Extended Bose–Hubbard model on the body-centred cubic lattice at filling 1/2

Each site of the infinite body-centred cubic lattice holds any number of bosons, n = b†b. A site has 8 neighbours.
H = −Σ_⟨ij⟩ K_ij + 3 Σ_⟨ij⟩ n_i n_j + Σ u_i, with K_ij = b_i†b_j + h.c. and u = 10n(n − 1).
Bound e, the lowest energy per site at mean density ⟨n⟩ = 1/2.

Bounds and percentage ranges are rounded outwards (lower ends down, upper ends up). Gaps and other percentages come from the printed numbers.

Anderson's bound writes H as a sum of overlapping cluster Hamiltonians h, each at least its lowest level. Single bonds need no chemical potential here. Each h conserves N = Σ n, so small N can be diagonalized (levels at or near the minimum are rounded down, to certified floors). For the tail of large N, h is bounded by a sum of one-site floors, since ±K_ij ≤ n_i + n_j, and n_i n_j ≥ 0.
A bond has h = −K₁₂ + 3n₁n₂ + (1/8)(u₁ + u₂). On |1, 1⟩, |2, 0⟩ (symmetrized) it is [3, −2; −2, 5/2]. For N = 0…2 the lowest levels are 0, −1.0001, 0.734. For whole n the floor is 1.25n² − 2.25n ≥ n − 2 on each end, so h ≥ N − 4, which is at least −1 from N = 3 on. So e ≥ 4 × (−1.0001) ≥ −4.001.

For the star of bonds around a site, let h be 0.59u − 3.49n at the centre, plus the mean of 0.41u − 3.59n − 4K + 12n n_centre over its 8 neighbours. For N = 0…11 the lowest levels are 0, −4.046, −4.099, −4.056, −4.019, −4.014, −4.038, −4.075, −4.1034, −3.863, −3.449, −2.922, and none is below −2.313 from there to N = 25. For whole n the floor is 5.9n² − 13.39n ≥ 2n − 9.49 on the centre and 0.5125n² − 1.46125n ≥ 2n − 5.77125 on each of 8 tips, so h ≥ 2N − 55.66, which is at least −3.66 from N = 26 on. The stars add up to H with u replaced by u − 7.08n, so e ≥ 3.54 − 4.1034 ≥ −0.564.

Trial states bound e from above. The best Gutzwiller product of one-site states that was found has probabilities P(0), P(1), … ≈ 0.070, 0.907, 0.023, <0.001, … with |⟨b⟩| = 0.46 on 1 of 2 sites, and 0.954, 0.046, <0.001, … with |⟨b⟩| = 0.22 on 1 of 2 sites. From its unrounded amplitudes, on-site energy 0.2359, neighbours' interaction 0.5338 and hopping −0.7886 give e ≤ −0.018. Products of clusters of 2 sites, holding 1/8 of the bonds, give −0.043. Those of 4 sites, holding 1/4 of the bonds, give −0.069.

In the table, a cluster's bonds first have equal weights within a class, each with its share of its ends. Then each u, n, K_ij and n_i n_j gets its own weight. The chemical potential is optimized for every entry. Sectors up to the listed N are certified one by one, on symmetric states, which hold the lowest level by Perron–Frobenius. Gaps from the reweighted bounds to −0.069 are relative to T = 0.955, the size of the hopping energy in the cluster product.
clusters | sites | N ≤ | states in the largest sector | e ≥ (equal) | e ≥ (reweighted) | gap | seconds
bonds | 2 | 24 | 13 | −4.001 | −4.001 | 412% | 0.07
4-rings | 4, 4 | 6 | 16 | −2.046 | −2.046 | 207% | 0.08
stars | 9 | 26 | 7332 | −0.660 | −0.561 | 52% | 3

Once averaged over the lattice's symmetries, a state has the same ⟨n⟩, ⟨u⟩ and ⟨K⟩ throughout each class, and reweighting exploits that. The optimum of the equally weighted stars has these uncertified averages:
part | averages | its best share of the class's u or K
α: 1 site of degree 8 | ⟨n⟩ = 0.86, ⟨u⟩ = 1.30 | 0.59
β: 8 sites of degree 1 | ⟨n⟩ = 0.14, ⟨u⟩ = 0.04 | 0.41
8 bonds α–β | ⟨K⟩ = 0.60 | 1.00
After reweighting, ⟨u⟩ = 0.44 on sites and ⟨K⟩ = 0.53 on bonds. Leaving the weights of n or of u unoptimized gives −0.564 or −0.577. With all weights free, also making equivalent sites agree on every P(n) up to n = 4 gives −0.560. At the reweighted optimum (−0.561) the 9-site cluster has N = 2 and 8 with weights 0.58 and 0.42, and P(n) ≈ 0.522, 0.456, 0.022, <0.001, … on a site of degree 8, against 0.513, 0.475, 0.012, <0.001, … in the cluster product. Thus −0.560 ≤ e ≤ −0.069, and the Gutzwiller bound is too high by 5.3% to 57% of T.

With the hopping scaled by s, using reweighted 4-rings:
s | e ≥ | Gutzwiller e ≤ | its largest |⟨b⟩|
1/4 | −0.164 | 0.001 | <0.01
1/2 | −0.614 | 0.001 | 0
3/4 | −1.268 | 0.001 | 0
5/4 | −2.898 | −0.624 | 0.66
3/2 | −3.793 | −1.513 | 0.67
2 | −5.659 (limited by the tail) | −3.350 | 0.68
As e is concave in s, the true hopping energy at s = 1 is at least (−5.659 + 0.069)/1 = −5.59.